Bounds on the spin states of a linear trimer of e_g ions with four electrons

The cluster has six orbitals and four electrons, with model parameters in eV:
- ions A and C: orbitals z² and x²−y² at ε = 0; U = 2.5, J = 0.5
- ion B: orbitals z² and x²−y² at ε = −0.5; U = 2.5, J = 0.5
Each atom has Σ εᵢnᵢ + U Σ nᵢ↑nᵢ↓, plus Kanamori's (U − 5J/2)nᵢnⱼ − 2J Sᵢ·Sⱼ + J(c†ᵢ↑c†ᵢ↓cⱼ↓cⱼ↑ + h.c.) for each pair of its orbitals. The hopping −t Σσ (c†ᵢσ cⱼσ + h.c.) has t = 0.8 for A(z²)–B(z²) and B(z²)–C(z²); t = 0.2 for A(x²−y²)–B(x²−y²) and B(x²−y²)–C(x²−y²).

E(S) is this finite model's lowest energy with total spin S. Which spin is lowest, and how much of the Hilbert space does a proof need?

Bounds are rounded outwards (lower ones down, upper ones up). Unless stated otherwise, differences and percentages come from the printed numbers.

Write n(s) for an atom with n electrons and spin s. The atomic multiplets used below are
- A and C: 0(0) at 0; 1(1/2) at 0; 2(1) at 1; 2(0) at 2 and 3; 3(1/2) at 5
- B: 0(0) at 0; 1(1/2) at −0.5; 2(1) at 0; 2(0) at 1 and 2; 3(1/2) at 3.5

Sort the states of spin S into classes by the multiplet on each atom, merging classes that differ by a symmetry of the bond pattern. If a state's parts have lengths xₖ, then ⟨H⟩ ≥ Σ fₖxₖ² − 2Σ τₖₗxₖxₗ, where fₖ is class k's atomic energy and τₖₗ, for l < k, is the norm of the hopping between two classes. So this comparison matrix's lowest eigenvalue bounds E(S) from below. H also conserves the parity of the electron count in each of {A(z²), B(z²), C(z²)} and {A(x²−y²), B(x²−y²), C(x²−y²)}, so each parity sector can have its own matrix, and E(S) is at least the least of their bounds. Numerically a lowest state lies in (even, even) for S = 0 and 1 and (odd, odd) for S = 2. There the matrix has 20 classes for S = 0, 14 classes for S = 1 and two classes for S = 2, of which the table lists the main ones.

class | A B C | f | τ to earlier rows, S = 0 | τ to earlier rows, S = 1 | τ to earlier rows, S = 2 | x² at the bound, S = 0 | true weight
1 | 1(1/2) 2(1) 1(1/2) | 0 | – | – | – | 0.212 | 0.296
2 | 2(1) 1(1/2) 1(1/2) | 0.5 | 0.412 to 1 | 0.808 to 1 | 1.13 to 1 | 0.246 | 0.306
3 | 1(1/2) 2(0) 1(1/2) | 1 | 1.01 to 2 | 1.01 to 2 | no such state | 0.122 | 0.101
4 | 2(1) 2(1) 0(0) | 1 | 0.825 to 2 | 0.825 to 2 | no such state | 0.061 | 0.078
5 | 2(0) 1(1/2) 1(1/2) | 1.5 | 1.01 to 1, 0.707 to 3 | 0.825 to 1, 0.707 to 3 | no such state | 0.114 | 0.067
6 | 1(1/2) 2(0) 1(1/2) | 2 | 0.980 to 2, 0.583 to 5 | 0.980 to 2, 0.583 to 5 | no such state | 0.061 | 0.028
7 | 2(0) 2(1) 0(0) | 2 | no such state | 0.825 to 5 | no such state | – | –
8 | 2(1) 0(0) 2(1) | 2 | 1.17 to 2 | 1.17 to 2 | no such state | 0.020 | 0.029
9 | 2(1) 2(0) 0(0) | 2 | no such state | 0.825 to 2 | no such state | – | –
10 | 2(0) 1(1/2) 1(1/2) | 2.5 | 0.714 to 1, 0.583 to 3, 0.566 to 6 | 0.695 to 1, 0.583 to 3, 0.566 to 6 | no such state | 0.040 | 0.018
11 | 2(0) 2(0) 0(0) | 3 | 0.825 to 5 | no such state | no such state | 0.011 | 0.007
12 | 2(1) 0(0) 2(0) | 3 | no such state | 0.825 to 2, 0.825 to 5 | no such state | – | –
13 | 1(1/2) 3(1/2) 0(0) | 3.5 | 1.01 to 1, 0.825 to 3, 1.01 to 4, 0.800 to 6, 0.707 to 11 | 0.983 to 1, 0.825 to 3, 0.825 to 4, 0.800 to 6, 0.583 to 7, 0.583 to 9 | no such state | 0.068 | 0.055
14 | 3(1/2) 0(0) 1(1/2) | 5 | 0.980 to 2, 0.583 to 5, 0.566 to 10 | 0.980 to 2, 0.583 to 5, 0.566 to 10 | no such state | 0.015 | 0.008
the rest | … | … | … | … | … | 0.030 | 0.007

With their entries unrounded, the whole matrices' lowest eigenvalues are at least −2.069, −2.254 and −0.909. Next, keep all states below a cut in f. Alone they give an upper bound. Keeping their coupling to the rest, whose own block is replaced by floors from its comparison matrix, gives a lower bound. For S = 0 the cuts keep 12, 51, 101 and 103 of 105 states. The last row is a verified diagonalization, and the others took 0.2 s in all.

method | E(0) | E(1) | E(2)
classes by charge alone | ≥ −2.359 | ≥ −2.251 | ≥ −1.248
classes by multiplet | ≥ −2.299 | ≥ −2.551 | ≥ −1.248
classes by multiplet and parity | ≥ −2.069 | ≥ −2.254 | ≥ −0.987
cut at 1 eV | [−2.069, −0.368] | [−2.001, −0.761] | [−0.909, −0.908]
cut at 3 eV | [−1.545, −1.068] | [−1.341, −1.042] | [−0.909, −0.908]
cut at 6 eV | [−1.389, −1.382] | [−1.334, −1.333] | [−0.909, −0.908]
cut at 10 eV | [−1.389, −1.388] | [−1.334, −1.333] | [−0.909, −0.908]
all states | [−1.3888, −1.3887] | [−1.3339, −1.3338] | [−0.9087, −0.9086]

For S = 0 the multiplet bound in the sector shown misses the last row's upper end by 0.6803 eV, or 49% of |E(0)|, which measures the gain from hopping. Making the true state's couplings between classes all negative accounts for 3% of the unrounded slack; that part is interference around loops of classes. Finer classes needn't help: for S = 1, splitting the charge classes by multiplet lowers the bound. The ground state is a singlet, and the triplet is 54.8 to 55.0 meV higher. Given its upper bound, the rows down to the cut at 3 eV already exclude the other spins shown. Comparing the bounds by multiplet and parity with each other would wrongly favour S = 1.

With every hopping scaled, the bound by multiplet and parity and a numerical eigenvector give these brackets.

factor | E(0) | E(1) | E(2) | width/|E(0)|
0.25 | [−0.149, −0.100] | [−0.194, −0.117] | [−0.12750, −0.12749] | 49%
0.5 | [−0.595, −0.390] | [−0.724, −0.410] | [−0.36847, −0.36846] | 53%
1.5 | [−3.789, −2.579] | [−3.934, −2.460] | [−1.749, −1.465] | 47%
2 | [−5.598, −3.839] | [−5.660, −3.652] | [−2.539, −2.127] | 46%